A donor with three different masses

The masses along x, y and z are 1, 4 and 10. In effective atomic units H = ½p_x² + 0.125p_y² + 0.05p_z² − 1/r. Enclose E, the lowest level with even parity under x → −x, odd parity under y → −y and odd parity under z → −z, in the 3D continuum.

Bounds are rounded outwards (lower ones down, upper ones up). Gaps and percentages come from the printed numbers.

Lowering every inverse mass to 0.1 leaves a Coulomb level with n = 3, so E ≥ −1/(2·0.1·3²) ≥ −0.5556. The kinetic energy contains 0.05(p_x² + p_y² + p_z²) and 0.075(p_x² + p_y²). Each can take part of the charge, as a Coulomb problem in 3 and 2 dimensions with n ≥ 3 and 3/2. Shares in the ratio 0.9 : 0.3375 give E ≥ −1/2.475 ≥ −0.4041. From above, the trial function r² e^(−λr) with nℓ, abs(m) = 3d, 1 has ⟨H⟩ = (41/280)λ² − (1/3)λ, and λ = 1.1 gives E ≤ −0.1894.

To prove E ≥ ε, show that H − ε has no negative eigenvalue. For a share t of the kinetic energy, write H − ε = [t(p² + λ²)/2 − 1/r] + W. The bracket is diagonal in the Sturmians, which are Coulomb functions with the common exponent λ and ⟨1/r⟩ = 1. Its entries are tλn − 1, with n = radial nodes + ℓ + 1, so only the first few are negative. W is a sum of squares ‖Xψ‖². Projecting each Xψ on a few Sturmians can only lower it, and leaves a finite matrix (Bazley–Fox).

Take t = 0.1, λ = 2.4 and ε = −0.2881, so that W = 0.45p_x² + 0.075p_y² + 0.0001. Drop the last term, which is positive. Let c₁ to c₈ be ψ's coefficients on (nℓ, abs(m)) = (3d, 1), (4d, 1), (5d, 1), (5g, 3), (5g, 1), (6d, 1), (6g, 3), (6g, 1). The bracket is nonnegative on all others, and on these it gives
  −0.28c₁² − 0.04c₂² + 0.2c₃² + 0.2c₄² + 0.2c₅² + 0.44c₆² + 0.44c₇² + 0.44c₈².
Projected on n ≤ 5, the term in p_x² adds
  0.4500(c₁ + (2√6/15)c₂ − (√21/21)c₃ − √2 c₄ + (√14/7)c₅ − (√14/35)c₆ − (√5/5)c₇ + (√35/35)c₈)²
  + 0.4320(c₂ − (√21/14)c₆ − (√30/4)c₇ + (√210/28)c₈)².
The term in p_y² adds
  0.2280(c₁ + (17√6/114)c₂ − 0.1149c₃ + (25√2/76)c₄ + 0.5275c₅ − (2√14/133)c₆ + (5√5/76)c₇ + 0.1668c₈)²
  + 0.2416(c₂ + (9√14/119)c₃ − (√3/102)c₄ − (√21/238)c₅ − (4√21/119)c₆ + (5√30/68)c₇ + 0.4567c₈)²
  + 0.1634(c₃ − (√42/108)c₄ − (√6/36)c₅ + (√6/4)c₆ − (√105/54)c₇ − (√15/18)c₈)²
  + 0.1000(c₄ + (√10/10)c₇)²
  + 0.1000(c₅ + (√10/10)c₈)²
  + 0.09000(c₆)²
  + 0.09000(c₇)²
  + 0.09000(c₈)².
The sum has the diagonal 0.398, 0.712, 0.407, 1.25, 0.493, 0.649, 1.49, 0.733. Eliminating c₈ down to c₁ gives the pivots 0.733, 1.38, 0.616, 0.479, 1.03, 0.376, 0.370, 0.0042. With no negative pivots, E ≥ −0.2881.

Now every square is projected on n ≤ N + 1 and ℓ ≤ max ℓ + 1. The upper bound is Rayleigh–Ritz's on n ≤ N, with its own λ, and both are checked in interval arithmetic.
N | max ℓ | functions | λ | t | lower | upper | gap/binding | seconds, given λ
3 | 2 | 1 | 2.4 | 0.099 | −0.295 | −0.189 | 0.44 | 0.07
4 | 3 | 2 | 2.2 | 0.099 | −0.287 | −0.189 | 0.41 | 0.08
5 | 4 | 5 | 2.2 | 0.099 | −0.250 | −0.226 | 0.10 | 0.08
7 | 6 | 14 | 2.2 | 0.099 | −0.2403 | −0.2347 | 0.023 | 0.09
9 | 8 | 30 | 2.2 | 0.098 | −0.23874 | −0.23768 | 0.0044 | 0.08
12 | 11 | 70 | 2.2 | 0.098 | −0.238427 | −0.23821 | 9.1e-4 | 0.1
16 | 12 | 154 | 2.5 | 0.076 | −0.238355 | −0.238323 | 1.3e-4 | 0.2
22 | 14 | 336 | 2.5 | 0.076 | −0.2383441 | −0.2383386 | 2.3e-5 | 0.5
30 | 17 | 672 | 2.5 | 0.076 | −0.2383424 | −0.2383413 | 4.6e-6 | 2
The binding energy obeys 0.2383413 ≤ −E ≤ 0.2383424, and relative gaps use its lower end. The earlier lower bounds fall short of the best upper one by 133% (heaviest mass), 70% (split charge) and 21% (the worked projection).

At N = 16 and ε = −0.238355, W = 0.462p_x² + 0.087p_y² + 0.012p_z² + 0.000855. Without the term in p_x², the bound is −0.38; without p_y², the bound is −0.38; without p_z², the bound is −0.259.

Keeping only the lowest angular momenta, at N = 16 and the same λ, with t searched afresh:
max ℓ | its weight in ψ at N = 30 (uncertified) | lower | upper
2 | 0.8351 | −0.289 | −0.189
4 | 0.1401 | −0.2480 | −0.227
6 | 0.0209 | −0.2401 | −0.2360
8 | 0.0032 | −0.23864 | −0.23789
10 | 5.2e-4 | −0.238398 | −0.238254

The best Ritz function's moments (uncertified), with the first trial's in brackets, are ⟨1/r⟩ ≈ 0.477 (0.367), ⟨x²⟩ ≈ 2.54 (1.65), ⟨y²⟩ ≈ 3.03 (4.96), ⟨z²⟩ ≈ 1.70 (4.96), ⟨p_x²⟩ ≈ 0.118 (0.173), ⟨p_y²⟩ ≈ 0.849 (0.519) and ⟨p_z²⟩ ≈ 1.47 (0.519).

Varying the mass along z:
mass along z | binding at least | at most
3 | 0.15421 | 0.15422
7 | 0.21236 | 0.21237
10 | 0.23834 | 0.23835
14 | 0.26313 | 0.26317

The sector's lowest level of H + gp_z² is concave in g, and its slope is the mean ⟨p_z²⟩. So the chords between lower bounds at ±g and E ≤ −0.2383413 enclose that mean.
g | lower at g | lower at −g | mean ≥ | ≤
0.01 | −0.2249981 | −0.2547860 | 1.33 | 1.65
0.002 | −0.2354628 | −0.2413438 | 1.439 | 1.502
0.0002 | −0.2380491 | −0.2386369 | 1.461 | 1.478